Temple's bound by hand for the lowest S level of charges −3, −1, +6 with masses 1, 1, 9

Particles 1, 2 and 3 have charges −3, −1, +6 and masses 1, 1, 9, and move in continuous space. With ħ = 1,
H = p₁²/2 + p₂²/2 + p₃²/18 − 18/r₁ − 6/r₂ + 3/r₁₂,
where r₁ and r₂ are measured from particle 3 and p₃ = −p₁ − p₂.
The S sector has L = 0 and even parity. Its continuum starts at E∞ = −145.8, the 1s energy of the pair (1, 3), whose reduced mass is 0.9. Enclose its lowest level E₁ with a single exponential, relative to the binding energy B = E∞ − E₁.

Bounds are rounded outwards (lower ones down, upper ones up). Gaps and the final percentages come from the printed numbers.

Removing the recoil. Particle 3's kinetic energy and a share of particle 1's attraction form a hydrogenic problem, so p₃²/18 − 1.8/r₁ ≥ −9 × 1.8²/2. That leaves an atom with a fixed centre:
H ≥ H′ = p₁²/2 + p₂²/2 − 16.2/r₁ − 6/r₂ + 3/r₁₂ − 14.58

The next level. Removing the positive term 3/r₁₂ lowers the first levels to −163.8 (1s1s), −150.3 (1s2s), −147.8 (1s3s) and −146.925 (1s4s). On 1s1s, 1s2s and 1s3s, r₁₂ has the matrix D ≈ [0.27058, −0.089116, −0.038548; −0.089116, 1.0054, −0.30702; −0.038548, −0.30702, 2.2525], and by Cauchy–Schwarz 1/r₁₂ is at least the operator that is D⁻¹ on them and 0 elsewhere (Bazley's projection). Adding 3D⁻¹ to their energies gives [−152.2915, 1.1271, 0.3506; 1.1271, −147.0761, 0.4587; 0.3506, 0.4587, −146.3996], with eigenvalues −152.535, −147.183 and −146.049. 1s4s and the higher states stay put, so, rounding down, E₂ ≥ −147.19. With no level in between, (H − E₁)(H + 147.19) ≥ 0, which is Temple's E₁ ≥ ⟨H⟩ − σ²/(−147.19 − ⟨H⟩) for a state with ⟨H⟩ < −147.19 and variance σ².

An uncorrelated function. Take φ = exp(−16.2r₁ − r₂), with θᵢ the angle at particle i:
Hφ/φ = −6586/45 − 44/(9r₂) + 3/r₁₂ − 1.8 cos θ₃.
Here ⟨1/r₂⟩ = 1, ⟨1/r₁₂⟩ ≈ 0.99344 and ⟨cos θ₃⟩ = 0, so ⟨H⟩ ≈ −146.3556 − 4.8889 + 2.9803 = −148.2642, which rounds up to −148.264. Also ⟨1/r₁₂²⟩ ≈ 1.9371, ⟨1/r₂²⟩ = 2, ⟨1/(r₂r₁₂)⟩ = 13527/7396, ⟨cos² θ₃⟩ = 1/3 and ⟨cos θ₃/r₁₂⟩ ≈ 0.051576. The covariances of 1/r₂, 1/r₁₂ and cos θ₃ are
[1.0000, 0.83552, 0; 0.83552, 0.95018, 0.051576; 0, 0.051576, 0.33333].
Weighted by the coefficients in Hφ/φ, the diagonal gives 23.901 + 8.552 + 1.080 and the cross terms −25.066, so σ² ≈ 8.467. Subtracting 8.467/1.074 gives −156.15 ≤ E₁ ≤ −148.264.

A correlated function. Take φ = exp(−16.2r₁ − 0.8r₂ − 0.05r₁₂):
Hφ/φ ≈ −146.15806 − 46/(9r₂) + 3.1/r₁₂ − 0.81 cos θ₁ − 0.04 cos θ₂ − 1.44 cos θ₃.
Here ⟨1/r₂⟩ ≈ 0.849758, ⟨1/r₁₂⟩ ≈ 0.846123, ⟨cos θ₁⟩ ≈ 0.0491434, ⟨cos θ₂⟩ ≈ 0.995154 and ⟨cos θ₃⟩ = 1433/466553, so ⟨H⟩ ≈ −146.15806 − 4.34321 + 2.62298 − 0.03981 − 0.03981 − 0.00442 = −147.96233, which rounds up to −147.9623. The covariances of 1/r₂, 1/r₁₂, cos θ₁, cos θ₂ and cos θ₃ are
[0.7208, 0.6198, 0.03826, −0.01292, −3.987e-5; 0.6198, 0.6958, −6.207e-4, −0.01257, 0.03826; 0.03826, −6.207e-4, 0.3329, −7.758e-4, −0.3305; −0.01292, −0.01257, −7.758e-4, 7.779e-4, −7.974e-4; −3.987e-5, 0.03826, −0.3305, −7.974e-4, 0.3334].
Weighted by the coefficients in Hφ/φ, the diagonal gives 18.83 + 6.69 + 0.22 + 0.000001 + 0.69 and the cross terms −20.44, so σ² ≈ 5.99. Subtracting 5.99/0.7723 gives −155.72 ≤ E₁ ≤ −147.9623.

For scale, a separate calculation with 91 Hylleraas terms gives −150.294 ≤ E₁ ≤ −150.283, whose upper end gives B ≈ 4.48. These are several choices of exp(−αr₁ − βr₂ + γr₁₂), some tuned on a coarse grid:
choice | α, β, γ | E₁ ≤ | σ² | E₁ ≥ | gap/B
hydrogenic | 16.2, 5.4, 0 | −147.571 | 152 | −547 | 89
tuned for ⟨H⟩ at γ = 0 | 16.2, 3, 0 | −150.205 | 40.59 | −163.67 | 3.0
tuned for Temple at γ = 0 | 16.2, 1, 0 | −148.264 | 8.467 | −156.15 | 1.8
tuned for ⟨H⟩ | 16.2, 3, −0.05 | −150.206 | 42.38 | −164.26 | 3.1
tuned for Temple | 16.2, 0.8, −0.05 | −147.9623 | 5.99 | −155.72 | 1.7
exact cusps | 16.2, 5.4, 1.5 | −148.33 | 341.5 | −448 | 67

One more term, ψ = (1 + t f) exp(−16.2r₁ − 0.8r₂ − 0.05r₁₂), with t chosen for the lower bound:
f | t | E₁ ≤ | σ² | E₁ ≥ | gap/B
r₁₂² | −0.0089 | −148.027 | 6.28 | −155.53 | 1.7
r₂² | −0.026 | −148.147 | 7.046 | −155.51 | 1.6
The table leaves out f = r₁₂, r₁r₂ cos θ₃, (r₁ − r₂)², r₁r₂, r₁, r₂ and (r₁₂ − r₂), each of which removes under 3% of the lower bound's error. For f = r₂², in Lehmann's form, E₁ ≥ −147.19 + ‖(H + 147.19)ψ‖²/⟨ψ|H + 147.19|ψ⟩ ≈ −147.19 − (6.588 + 5.071t + 29.86t²)/(0.7723 − 0.9500t − 26.74t²), which at t = −0.026 is at least −155.51.

Measured from −150.283, that function's upper bound is 48% of B higher and its lower bound 120% lower, against 300% without repulsion. Bazley's small matrix itself gives E₁ ≥ −152.54, which is 50% lower, and so beats every Temple bound from these one- and two-term functions.